Two qubits with ZZ coupling, and two modes with anisotropic and transverse coupling

With Pauli matrices X, Y, Z and untruncated oscillators a and b, in units of a's quantum,
H = 0.25Z₁Z₂ + a†a + b†b + [(0.6X₁ + 0.3iY₁)a† + h.c.] + 0.6X₂(b + b†).
Bound the ground energy E from below, by sums of squares and by constraints on the ground state's moments.

Bounds are rounded outwards (lower ones down, upper ones up). Gaps and percentages come from the printed numbers, unless stated otherwise.

H is real and commutes with Z₂(−1)^(b†b) and Z₁(−1)^(a†a). A Ritz state with up to 10 quanta gives E ≤ −0.99215874, which is S ≈ 0.742 below the uncoupled level at −0.250. Dropping the squares A†A with A = 0.6X₁ + 0.3iY₁ + a and A†A with A = 0.6X₂ + b leaves −0.81 + 0.36Z₁ + 0.25Z₁Z₂, so E ≥ −1.4200, a gap of 0.58 S.

Any other squares A†A may be dropped too, if what remains acts on the qubits alone. Letting A combine a, a†, b, b† and qubit operators of the same symmetry gives −1.0869, closing 78% of that gap. Further terms in A, the best pair first, with the runners-up in brackets:
Z₁a and Z₁a†: −1.0131, 95% closed (in their place, the pair with Z₁Z₂a would reach about −1.0491 and that with Z₂b −1.0755).
Z₂b and Z₂b†: −1.0021, 98% closed (in their place, the pair with Z₁Z₂b would reach about −1.0037 and that with iX₁Y₂b −1.0078).
iX₁Y₂b and iX₁Y₂b†: −0.9983, 99% closed (in their place, the pair with Y₁Y₂b would reach about −0.9983 and that with Z₁b −1.0003).
X₁X₂b and X₁X₂b†: −0.9969, 99% closed (in their place, the pair with Y₁Y₂b would reach about −0.9974 and that with Z₂a −0.9977).

Pruned and rounded, such a certificate is H = R + Σ Qᵢⱼvᵢ†vⱼ, with Q positive semidefinite and given by its lower triangle:
v = (X₁, iY₁, X₁Z₂, iY₁Z₂, a, a†, Z₁a, Z₁a†),
Q = [0.229; −0.03, 0.229; 0.025, −0.062, 0.024; −0.062, 0.025, −0.016, 0.024; 0.232, 0.082, −0.029, −0.029, 0.453; 0.068, −0.068, 0.029, −0.029, 0, 0.047; 0.082, 0.232, −0.029, −0.029, 0.046, 0, 0.453; −0.068, 0.068, −0.029, 0.029, 0, −0.046, 0, 0.047].
v = (X₂, iY₂, b, b†, Z₂b),
Q = [0.209; 0.051, 0.202; 0.287, 0.012, 0.491; 0.027, 0.025, 0, 0.019; 0.013, 0.286, 0, 0, 0.49].
Expanding reproduces H's terms with oscillators, here up to adjoints:
X₁a: 0.232 + 0.068 + 0.232 + 0.068 = 0.6
iY₁a: −0.082 − 0.068 − 0.082 − 0.068 = −0.3
X₂b: 0.287 + 0.027 + 0.286 = 0.6
a†a: 0.453 + 0.047 + 0.453 + 0.047 = 1
b†b: 0.491 + 0.019 + 0.49 = 1
iY₂b: −0.013 − 0.012 + 0.025 = 0
X₁Z₂a: −0.029 + 0.029 − 0.029 + 0.029 = 0
iY₁Z₂a: 0.029 − 0.029 + 0.029 − 0.029 = 0
Z₁a†a: 2·0.046 − 2·0.046 = 0
What remains is R = −1.03 + 0.002Z₂ + 0.002Z₁Z₂, whose lowest eigenvalue gives E ≥ −1.034. This short version closes 90% of the first gap.

Allowing every A that is linear in the oscillators is the same as minimizing ⟨H⟩ over moments of degree 2 with all ⟨A†A⟩ ≥ 0, and gives −0.9966. An eigenstate also has ⟨[H, O]⟩ = 0, which that optimum violates. Of the most violated cases, these four gain most, with shares from unrounded bounds:
[H, X₁a] = −0.6 + 0.3Z₁ − X₁a + 0.5iY₁Z₂a − 0.6(Z₁a² − Z₁a†a) has the mean 0.029. Imposed alone, it closes 8.0% of what is left.
[H, X₁Z₂a] = −0.6Z₂ + 0.3Z₁Z₂ + 0.5iY₁a − X₁Z₂a − 0.6(Z₁Z₂a² − Z₁Z₂a†a) − 1.2i(X₁Y₂ab + X₁Y₂b†a) has the mean 0.023. Imposed alone, it closes 3.3% of what is left.
[H, iY₁a] = 0.3 − 0.6Z₁ − iY₁a + 0.5X₁Z₂a − 1.2(Z₁a² + Z₁a†a) has the mean 0.029. Imposed alone, it closes 3.3% of what is left.
[H, X₂b] = −0.6 − X₂b + 0.5iZ₁Y₂b has the mean 0.0086. Imposed alone, it closes 1.5% of what is left.
A ground state has ⟨O†[H, O]⟩ ≥ 0 as well, since O cannot lower its energy. The cases that limit the fourth moments are
O = a²: ⟨1.2X₁a†²a + 0.6iY₁a†²a + 2a†²a²⟩ ≤ 0.
O = ab: ⟨0.6(X₂a†b†a + X₁a†b†b) + 0.3iY₁a†b†b + 2a†b†ab⟩ ≤ 0.
O = b²: ⟨1.2X₂b†²b + 2b†²b²⟩ ≤ 0.

In the table O runs over the products whose commutator fits the degree, and ⟨Oᵢ†[H, Oⱼ]⟩ is a positive matrix.
constraints | moments | lower bound | gap/S | time
degree 2: squares | 35 | −0.9966 | 0.0060 | 20 ms
and [H, O] | 35 | −0.9956 | 0.0046 | 20 ms
and O†[H, O] | 35 | −0.9956 | 0.0046 | 30 ms
degree 4: squares alone | 151 | −0.9966 | 0.0060 | 0.1 s
and O†[H, O] for O = a², ab, b² | 151 | −0.992192 | 4.5e-5 | 80 ms
and [H, O] | 151 | −0.992185 | 3.5e-5 | 0.1 s
and O†[H, O] | 151 | −0.99215897 | 3.1e-7 | 0.3 s
Squares of degree 4 alone gain nothing, as their quartic terms cannot cancel. The solver's residuals are bounded with the ground state's ‖aᵏψ‖ ≤ 0.9ᵏ and ‖bᵏψ‖ ≤ 0.6ᵏ, which follow from taking those powers for O. Maximizing ⟨H⟩ under the last row's constraints gives E ≤ −0.992097 with no trial state.

With ⟨H⟩ held below the Ritz bound, the sixth row encloses these moments of the equal mixture of ground states:
moment | first row's optimum (uncertified) | proved
⟨Z₁Z₂⟩ | −0.391 | [−0.3905, −0.3903]
⟨X₁a⟩ | −0.507 | [−0.4931, −0.4930]
⟨iY₁a⟩ | 0.342 | [0.3455, 0.3457]
⟨X₂b⟩ | −0.534 | [−0.5270, −0.5268]
⟨a²⟩ | 0.201 | [0.1921, 0.1922]
⟨a†a⟩ | 0.265 | [0.2544, 0.2546]
⟨b†b⟩ | 0.290 | [0.2821, 0.2823]